A Delsarte–Yudin test of 12 mutually unbiased bases in dimension 13 as a ground state of −ln r on ℂP¹²

N = 156 pure states of a system with 13 levels act as classical particles. Unit vectors x and y have the distance r = √(1 − |⟨x,y⟩|²). The energy E sums −ln r over all 12090 pairs, and E₀ is its minimum. The candidate is 12 of the 14 mutually unbiased bases that are known to exist here.

Bounds are rounded outwards (lower ones down, upper ones up). Unlike other decimals, differences from a bound (also as percentages) use its printed value.

A vector is orthogonal to the 12 others of its basis, and has squared overlap 1/13 with the 143 in other bases.

With t = |⟨x,y⟩|², a pair has f(t) = −½ ln(1 − t). The zonal polynomials of ℂP¹² are P₁ = (13t − 1)/12, P₂ = (105t² − 28t + 1)/78, P₃ = (680t³ − 360t² + 45t − 1)/364, … Decimals are calculated from unrounded values, and then rounded.
t | partners n | f | P₁ | P₂ | P₃
0 | 12 | 0 | −1/12 | 1/78 | −1/364
1/13 | 143 | 0.04002135 | 0 | −15/2197 | 352/199927
So E/N = ½ Σ n f = 2.861527. The candidate's structure factors S_k = 1 + Σ n P_k are S₁ = 0, S₂ = 30/169, S₃ = 18744/15379, so it's a 1-design. Any configuration's S_k are sums of squares, and for h = Σ c_k P_k,
2E/N = 156c₀ − h(1) + Σ n (f − h) + Σ_(k≥1) c_k S_k.
A bound needs h ≤ f and c₁, c₂, … ≥ 0.

Interpolating f at its own 0, 1/13, 1/13 gives Newton coefficients 0, 0.5202776, 0.2780579, and h = 0.04143162 + 0.5289575 P₁ + 0.2065573 P₂. It proves E₀/N ≥ 2.84319, and misses the candidate by (c₂S₂)/2 ≈ 0.0183.

With S₁ = 0 the 155 partners have the mean t = 11/155, so Jensen's inequality suggests a tangent nearby. At t = 1/14, f = 0.03705399 and f′ = 0.5384615, so the tangent is h = 0.04001257 + 0.4970414 P₁. The slack f − h = (t − 1/14)² f⁽²⁾(ξ)/2 is nonnegative, like every derivative of f. Hence E₀/N ≥ (156c₀ − h(1))/2 ≈ (156 × 0.04001257 − 0.537054)/2, and
2.85245 ≤ E₀/N ≤ 2.86153.

These bounds differ by 0.00908, which is 2.5% of the 0.368 saved over random positions. Of the slack, 93.1% comes from t = 0 and 6.9% from t = 1/13. The best of 8 numerical descents stops 0.0054 per particle above the candidate, so its optimality is left open here.